Anticommutation bounds for the Kitaev–Heisenberg model on a triangular prism

With Pauli matrices X, Y, Z on 6 sites, H is the sum of
4XᵢXⱼ + YᵢYⱼ + ZᵢZⱼ on i–j = 1–2, 3–6, 4–5
XᵢXⱼ + 4YᵢYⱼ + ZᵢZⱼ on i–j = 1–3, 2–5, 4–6
XᵢXⱼ + YᵢYⱼ + 4ZᵢZⱼ on i–j = 1–4, 2–3, 5–6
Bound its lowest eigenvalue E₀.

Bounds, including those on the stars' eigenvalues, are rounded outwards (lower ones down, upper ones up). Percentages come from the printed bounds.

The 27 terms alone give E₀ ≥ −9×4 − 18×1 = −54. If strings P anticommute in pairs, (Σ cP)² = Σ c². Split H into such groups, and add up their minima:
  4X₁X₂ + 4Y₁Y₃ + 4Z₂Z₃ ≥ −√48
  Y₁Y₂ + X₂X₅ ≥ −√2
  Z₁Z₂ + X₁X₃ + Y₁Y₄ ≥ −√3
  4X₃X₆ + 4Z₅Z₆ ≥ −√32
  Y₃Y₆ + Z₁Z₃ + X₂X₃ ≥ −√3
  Z₃Z₆ + X₄X₆ + Y₅Y₆ ≥ −√3
  4X₄X₅ + 4Y₄Y₆ + 4Z₁Z₄ ≥ −√48
  Y₄Y₅ + Z₄Z₆ + X₁X₄ ≥ −√3
  Z₄Z₅ + 4Y₂Y₅ + X₅X₆ ≥ −√18
  Z₂Z₅ + Y₂Y₃ ≥ −√2
So E₀ ≥ −2×√48 − 2×√2 − 4×√3 − √32 − √18 ≥ −33.513.

Halving some terms between two groups does better:
  2X₁X₂ + 2Y₁Y₃ + 2Z₁Z₄ ≥ −√12
  2X₁X₂ + 2Y₂Y₅ + 2Z₂Z₃ ≥ −√12
  0.5Y₁Y₂ + 0.5Z₁Z₃ + 0.5X₁X₄ ≥ −√0.75
  0.5Y₁Y₂ + 0.5Z₂Z₅ + 0.5X₂X₃ ≥ −√0.75
  0.5Z₁Z₂ + 0.5X₁X₃ + 0.5Y₁Y₄ ≥ −√0.75
  0.5Z₁Z₂ + 0.5X₂X₅ + 0.5Y₂Y₃ ≥ −√0.75
  2X₃X₆ + 2Y₁Y₃ + 2Z₂Z₃ ≥ −√12
  2X₃X₆ + 2Y₄Y₆ + 2Z₅Z₆ ≥ −√12
  0.5Y₃Y₆ + 0.5Z₁Z₃ + 0.5X₂X₃ ≥ −√0.75
  0.5Y₃Y₆ + 0.5Z₄Z₆ + 0.5X₅X₆ ≥ −√0.75
  0.5Z₃Z₆ + 0.5X₁X₃ + 0.5Y₂Y₃ ≥ −√0.75
  0.5Z₃Z₆ + 0.5X₄X₆ + 0.5Y₅Y₆ ≥ −√0.75
  2X₄X₅ + 2Y₂Y₅ + 2Z₅Z₆ ≥ −√12
  2X₄X₅ + 2Y₄Y₆ + 2Z₁Z₄ ≥ −√12
  0.5Y₄Y₅ + 0.5Z₂Z₅ + 0.5X₅X₆ ≥ −√0.75
  0.5Y₄Y₅ + 0.5Z₄Z₆ + 0.5X₁X₄ ≥ −√0.75
  0.5Z₄Z₅ + 0.5X₂X₅ + 0.5Y₅Y₆ ≥ −√0.75
  0.5Z₄Z₅ + 0.5X₄X₆ + 0.5Y₁Y₄ ≥ −√0.75
So E₀ ≥ −6×√12 − 12×√0.75 ≥ −31.177.

Or split H into stars, each with half of each of one site's bonds. Their lowest eigenvalues are at least −5.063 for {1…6}, so E₀ ≥ −30.378.

From above, take a stabilizer state with X₁X₄ = Y₁Y₄ = X₂X₃ = Y₂Y₃ = X₅X₆ = Y₅Y₆ = −1. Then Z₁Z₄ = −X₁X₄·Y₁Y₄ = −1, Z₂Z₃ = −X₂X₃·Y₂Y₃ = −1 and Z₅Z₆ = −X₅X₆·Y₅Y₆ = −1. The other 18 terms average 0, as each anticommutes with one of these (X₁X₂ with Y₁Y₄, Y₁Y₂ with X₁X₄, Z₁Z₂ with X₁X₄, X₃X₆ with Y₂Y₃, Y₃Y₆ with X₂X₃, Z₃Z₆ with X₂X₃, X₄X₅ with Y₁Y₄, Y₄Y₅ with X₁X₄, …). So E₀ ≤ −3×4 − 6×1 = −18.

Diagonalization certifies −25.95989 ≤ E₀ ≤ −25.95988. Relative to that upper bound, the groups are 20% off, the stars 17% and the stabilizer state 31%. A moment bound minimizes ⟨H⟩ requiring only ⟨O†O⟩ ≥ 0, for O in the span of 1 and:
  the 18 single Paulis (27 moments after symmetry): E₀ ≥ −42.751, 65% off
  the 27 terms, knowing only which anticommute (Lovász): E₀ ≥ −31.177, 20% off
  the terms, with their true products (117 moments): E₀ ≥ −26.370, 1.6% off
  + all strings on a site or bond (198 moments): E₀ ≥ −26.193, 0.90% off
  + products of touching terms (246 moments, 0.5 s): E₀ ≥ −25.9599, <0.001% off
  + products of any two terms (303 moments, 4 s): E₀ ≥ −25.9599, <0.001% off

Uncertified means of each type of term:
term | Lovász | last relaxation | a ground state
XX on 1–2, 3–6, 4–5 | −0.577 | −0.535 | −0.535
YY on 1–2, 3–6, 4–5 | −0.577 | −0.372 | −0.372
ZZ on 1–2, 3–6, 4–5 | −0.577 | −0.372 | −0.372
XX on 1–3, 2–5, 4–6 | −0.577 | −0.372 | −0.372
YY on 1–3, 2–5, 4–6 | −0.577 | −0.535 | −0.535
ZZ on 1–3, 2–5, 4–6 | −0.577 | −0.372 | −0.372
XX on 1–4, 2–3, 5–6 | −0.577 | −0.372 | −0.372
YY on 1–4, 2–3, 5–6 | −0.577 | −0.372 | −0.372
ZZ on 1–4, 2–3, 5–6 | −0.577 | −0.535 | −0.535